Two-electron density-matrix bounds for SiCl₂⁻ with Cl1–Si–Cl2 at 135°, (7e, 6o)

The model geometry is C2v, with these bond lengths in Å: each Si–Cl 2.23. Angle: Cl1–Si–Cl2 99°. From there the angle Cl1–Si–Cl2 is set to 135°. H is the Coulomb Hamiltonian of 7 electrons in the 6 natural orbitals of a ²B₁ CASSCF/def2-SVP solution, with 21 inner orbitals (9 a₁, 2 a₂, 2 b₁, 8 b₂) kept full. This finite model is defined by its integrals in double precision, and its lower bounds say nothing about the continuum.

Orbitals (C2v labels; main atomic weights):
1 (b₁): π(Si–Cl); Cl 3p 94%
2 (a₁): σ(Si–Cl); Cl 3p 78%, Si 3p 12%
3 (a₁): on Si; Si 3s 79%, Si 3p 15%
4 (b₁): Si 3pπ
5 (a₁): on Si; Si 3p 53%, Cl 3p 11%, non-valence 30%
6 (b₂): σ*(Si–Cl); Si 3p 66%, Cl 3p 13%, non-valence 15%

The determinant Φ with occupations |222100⟩ and unpaired spins up lies at −1207.6050 hartree. E is H's lowest doublet eigenvalue, in millihartree (mEh) from there, and −E will be called the correlation energy. How closely does each positivity condition bound E, and what does it forbid?

Energy bounds are rounded outwards (lower ones down, upper ones up). The gaps and percentages that follow come from the printed numbers, and are rounded down where marked ≥.

⟨H⟩ is linear in the one- and two-electron density matrices (the moments), so its minimum under conditions that every state obeys is a lower bound, here certified in interval arithmetic. The minimizing moments are called the optimum. With annihilators a, occupations n = a†a and their total N, ⟨B†B⟩ ≥ 0 for any linear combination B of monomials aa (D), a†a† (Q) or a†a (G). For aaa (T1) or a†aa (T2), the three-electron terms cancel in ⟨B†B + BB†⟩ ≥ 0. With S_z = S = 1/2, the sum rules are ⟨X(N↑ − 4)⟩ = ⟨X(N↓ − 3)⟩ = ⟨XS₊⟩ = 0 for X = 1 or a†a. They fix 6 ↑↑, 12 ↑↓ and 3 ↓↓ electron pairs, and 1, 6 and 3 hole pairs. The 314 distinct moments fill blocks of these sizes.
operators | A₁ | A₂ | B₁ | B₂
D, Q, ΔS_z = 0 | 14 | 4 | 12 | 6
D, Q, ΔS_z = ±1 | 4 | 2 | 6 | 3
G, ΔS_z = 0 | 28 | 8 | 24 | 12
G, ΔS_z = ±1 | 14 | 4 | 12 | 6
T1, ΔS_z = ±1/2 | 27 | 18 | 28 | 17
T1, ΔS_z = ±3/2 | 4 | 6 | 6 | 4
T2, ΔS_z = ±1/2 | 99 | 54 | 96 | 57
T2, ΔS_z = ±3/2 | 27 | 18 | 28 | 17

H couples Φ by V = 56 mEh to a function with occupations |221110⟩ that lies Δ = 408 above it, so those two alone reach about Δ/2 − √(V² + Δ²/4) = −7.5. Full CI (56 ²B₁ functions) gives a state Ψ with the leading weights |222100⟩ 0.961, |221110⟩ 0.018, |220120⟩ 0.010, |220102⟩ 0.0087, |112210⟩ 0.00032, |202120⟩ 0.00028 and occupations 1.999, 1.999, 1.943, 1.000, 0.041, 0.018. Ψ proves E ≤ −24.3620 and is numerically exact, so a lower bound's gap to that is its own slack. Among cheaper upper bounds, CISD (22 functions) gives −24.303, CISDT (42 functions) gives −24.336 and CISDTQ (55 functions) gives −24.3619, with excitations counted by orbital occupations.

In the ladder, Pauli caps each spin orbital at one electron. An eigenvalue is the least value of a condition's mean square over B with coefficients of norm 1, and the last column has those below −10⁻⁵ of the next two conditions, at each optimum.
conditions | E ≥ | gap | gap over −E | seconds | eigenvalues
D | −1269 | 1244.638 | 5109% | 0.09 | Q −2.5, G −8.7
D+Pauli | −882 | 857.638 | 3520% | 0.09 | Q −1.0, G −4.3
DQ | −30.50 | 6.138 | 25% | 0.1 | G −0.021, T1 −0.024
DG | −25.856 | 1.494 | 6.1% | 0.2 | Q −0.0070, T1 −0.0058
DQG | −24.819 | 0.457 | 1.9% | 0.2 | T1 −0.0010, T2 −0.0013
DQG+T1 | −24.4183 | 0.0563 | 0.23% | 0.4 | T2 −0.00016
DQG+T2 | −24.3630 | 0.0010 | 0.0041% | 1.7 | –
DQG+T1+T2 | −24.3630 | 0.0010 | 0.0041% | 2.6 | –

D alone lets orbital 1 [π(Si–Cl)] hold 3.40 electrons, and Pauli closes 31% of the D gap.

The D+Pauli optimum violates Q, for example on orbitals 3 [on Si] and 4 [Si 3pπ]. For B = a†₃↑a†₄↑, B†B = (1−n₃↑)(1−n₄↑) = 1 − n₃↑ − n₄↑ + n₃↑n₄↑ has the rounded mean 0.000 in Ψ, but −0.936 in that optimum. In all, Q closes 99.3% of the D+Pauli gap. Imposing this inequality alone gives E ≥ −862, or 2.3% of the gain from Q. All of Q on these 2 orbitals gives E ≥ −686, or 23% of that gain.

The DQ optimum violates G, for example on orbitals 3 [on Si] and 6 [σ*(Si–Cl)]. Take B₁ = a†₆↓a₃↓ and B₂ = a†₃↑a₆↑.
rounded mean of | Ψ | DQ
B₁†B₁ = n₃↓(1−n₆↓) = n₃↓ − n₃↓n₆↓ | 0.965 | 0.967
B₂†B₂ = (1−n₃↑)n₆↑ = n₆↑ − n₃↑n₆↑ | 0.009 | 0.005
B₁†B₂ = a†₃↓a₆↓a†₃↑a₆↑ = a†₃↑a†₃↓a₆↓a₆↑ | −0.091 | −0.124
In the last column the cross term's size exceeds the Cauchy–Schwarz limit √(0.967×0.005) = 0.070. For B = B₁ + 6B₂, ⟨B†B⟩ = 0.967 + 36×0.005 − 12×0.124 = −0.341, against 0.197 in Ψ. In all, G closes 93% of the DQ gap. Imposing this 2×2 block alone gives E ≥ −30.37, or 2.3% of the gain from G. All of G on these 2 orbitals gives E ≥ −28.95, or 27% of that gain.

The DG optimum violates Q, for example on orbitals 3, 5 [on Si] and 6 [σ*(Si–Cl)]. Take B₁ = a†₆↑a†₆↓, B₂ = a†₅↑a†₅↓ and B₃ = a†₃↑a†₃↓.
rounded mean of | Ψ | DG
B₁†B₁ = (1−n₆↑)(1−n₆↓) = 1 − n₆↑ − n₆↓ + n₆↑n₆↓ | 0.9912 | 0.9893
B₂†B₂ = (1−n₅↑)(1−n₅↓) = 1 − n₅↑ − n₅↓ + n₅↑n₅↓ | 0.9701 | 0.9696
B₃†B₃ = (1−n₃↑)(1−n₃↓) = 1 − n₃↑ − n₃↓ + n₃↑n₃↓ | 0.0191 | 0.0169
B₁†B₂ = a₆↓a₆↑a†₅↑a†₅↓ = a†₅↑a†₅↓a₆↓a₆↑ | 0.0097 | 0.0102
B₁†B₃ = a₆↓a₆↑a†₃↑a†₃↓ = a†₃↑a†₃↓a₆↓a₆↑ | −0.0915 | −0.0979
B₂†B₃ = a₅↓a₅↑a†₃↑a†₃↓ = a†₃↑a†₃↓a₅↓a₅↑ | −0.1002 | −0.0980
For B = B₁ + B₂ + 9B₃, the last column gives ⟨B†B⟩ = 0.9893 + 0.9696 + 81×0.0169 + 2×0.0102 − 18×0.0979 − 18×0.0980 = −0.1780, against 0.0772 in Ψ. In all, Q closes 69% of the DG gap. Imposing this 3×3 block alone gives E ≥ −25.595, or 25% of the gain from Q. All of Q on these 3 orbitals gives E ≥ −25.583, or 26% of that gain.

The DQG optimum violates T1, for example on orbitals 3, 5 [on Si] and 6 [σ*(Si–Cl)]. For B = a₆↓a₅↑a₃↑ (braces are anticommutators), {B†, B} = n₃↑n₅↑n₆↓ + (1−n₃↑)(1−n₅↑)(1−n₆↓) = 1 − n₃↑ − n₅↑ − n₆↓ + n₃↑n₅↑ + n₃↑n₆↓ + n₅↑n₆↓ has the rounded mean 0.0000 in Ψ, but −0.0005 in that optimum. In all, T1 closes 88% of the DQG gap. Imposing this inequality alone gives E ≥ −24.786, or 8.2% of the gain from T1. All of T1 on these 3 orbitals gives E ≥ −24.720, or 25% of that gain.

The DQG optimum violates T2, for example on orbitals 5 [on Si] and 6 [σ*(Si–Cl)]. For B = a†₆↑a₆↓a₅↑, {B†, B} = n₅↑(1−n₆↑)n₆↓ + (1−n₅↑)n₆↑(1−n₆↓) = n₆↑ − n₅↑n₆↑ + n₅↑n₆↓ − n₆↑n₆↓ has the rounded mean 0.0000 in Ψ, but −0.0004 in that optimum. In all, T2 closes 99.8% of the DQG gap. Imposing this inequality alone gives E ≥ −24.799, or 4.4% of the gain from T2. All of T2 on these 2 orbitals gives E ≥ −24.799, or 4.4% of that gain.

The DQG+T1 optimum violates T2, for example on orbitals 1 [π(Si–Cl)], 3 [on Si], 4 [Si 3pπ] and 5 [on Si]. Take B₁ = a†₅↑a₃↓a₁↓, B₂ = a†₅↑a₄↓a₃↓, B₃ = a†₅↑a₅↓a₄↓ and B₄ = a†₅↑a₅↓a₁↓.
rounded mean of | Ψ | DQG+T1
{B₁†, B₁} = n₁↓n₃↓(1−n₅↑) + (1−n₁↓)(1−n₃↓)n₅↑ = n₅↑ + n₁↓n₃↓ − n₁↓n₅↑ − n₃↓n₅↑ | 0.961450 | 0.961381
{B₂†, B₂} = n₃↓n₄↓(1−n₅↑) + (1−n₃↓)(1−n₄↓)n₅↑ | 0.010588 | 0.010575
{B₃†, B₃} = n₄↓(1−n₅↑)n₅↓ + (1−n₄↓)n₅↑(1−n₅↓) | 0.003278 | 0.003307
{B₄†, B₄} = n₁↓(1−n₅↑)n₅↓ + (1−n₁↓)n₅↑(1−n₅↓) | 0.003259 | 0.003255
{B₁†, B₂} = −[n₃↓(1−n₅↑) − (1−n₃↓)n₅↑]a†₁↓a₄↓ = −(n₃↓ − n₅↑)a†₁↓a₄↓ | −0.002619 | −0.002938
{B₁†, B₃} = [(1−n₅↑) + n₅↑]a†₁↓a†₃↓a₅↓a₄↓ = a†₁↓a†₃↓a₅↓a₄↓ | 0.010482 | 0.010837
{B₁†, B₄} = [n₁↓(1−n₅↑) − (1−n₁↓)n₅↑]a†₃↓a₅↓ = (n₁↓ − n₅↑)a†₃↓a₅↓ | −0.053891 | −0.054069
{B₂†, B₃} = −[n₄↓(1−n₅↑) − (1−n₄↓)n₅↑]a†₃↓a₅↓ = −(n₄↓ − n₅↑)a†₃↓a₅↓ | −0.005595 | −0.005625
{B₂†, B₄} = [(1−n₅↑) + n₅↑]a†₃↓a†₄↓a₅↓a₁↓ = a†₃↓a†₄↓a₅↓a₁↓ | 0.000052 | 0.000121
{B₃†, B₄} = [(1−n₅↑)n₅↓ − n₅↑(1−n₅↓)]a†₄↓a₁↓ = −(n₅↑ − n₅↓)a†₄↓a₁↓ | −0.000344 | −0.000322
For B = B₁ − 8B₂ − 14B₃ + 15B₄, the last column gives ⟨B†B + BB†⟩ = 0.961381 + 64×0.010575 + 196×0.003307 + 225×0.003255 + 16×0.002938 − 28×0.010837 − 30×0.054069 − 224×0.005625 − 240×0.000121 + 420×0.000322 = −0.013570, against 0.025243 in Ψ. In all, T2 closes 98% of the DQG+T1 gap. Imposing this 4×4 block alone gives E ≥ −24.4177, or 1.1% of the gain from T2. All of T2 on these 4 orbitals gives E ≥ −24.4162, or 3.8% of that gain.

The optima's moments, here and above, are uncertified. In this selection, n with no arrow counts both spins, and S is an orbital's spin.
rounded mean of | Ψ | DQG+T1+T2 | DQG+T1 | DQG | DQ
n₁ | 1.999 | 1.999 | 1.999 | 1.999 | 1.995
n₂ | 1.999 | 1.999 | 1.999 | 1.998 | 1.993
n₃ | 1.943 | 1.943 | 1.943 | 1.943 | 1.946
n₄ | 1.000 | 1.000 | 1.000 | 1.000 | 0.990
n₅ | 0.041 | 0.041 | 0.041 | 0.041 | 0.049
n₆ | 0.018 | 0.018 | 0.018 | 0.019 | 0.027
a†₅↑a†₅↓a₃↓a₃↑ | −0.100 | −0.100 | −0.100 | −0.101 | −0.102
a†₆↑a†₆↓a₃↓a₃↑ | −0.091 | −0.091 | −0.092 | −0.095 | −0.124
a†₅↑a†₅↓a₂↓a₂↑ | −0.017 | −0.017 | −0.017 | −0.020 | −0.044
S₄·S₅ | −0.009 | −0.009 | −0.009 | −0.009 | −0.009
S₃·S₄ | −0.009 | −0.009 | −0.009 | −0.009 | −0.004

So −24.3630 ≤ E ≤ −24.3620. CISD provably holds at least 24.303/24.819 ≥ 97.9% of the correlation energy by DQG, and 24.303/24.3630 ≥ 99.7% by DQG+T1+T2.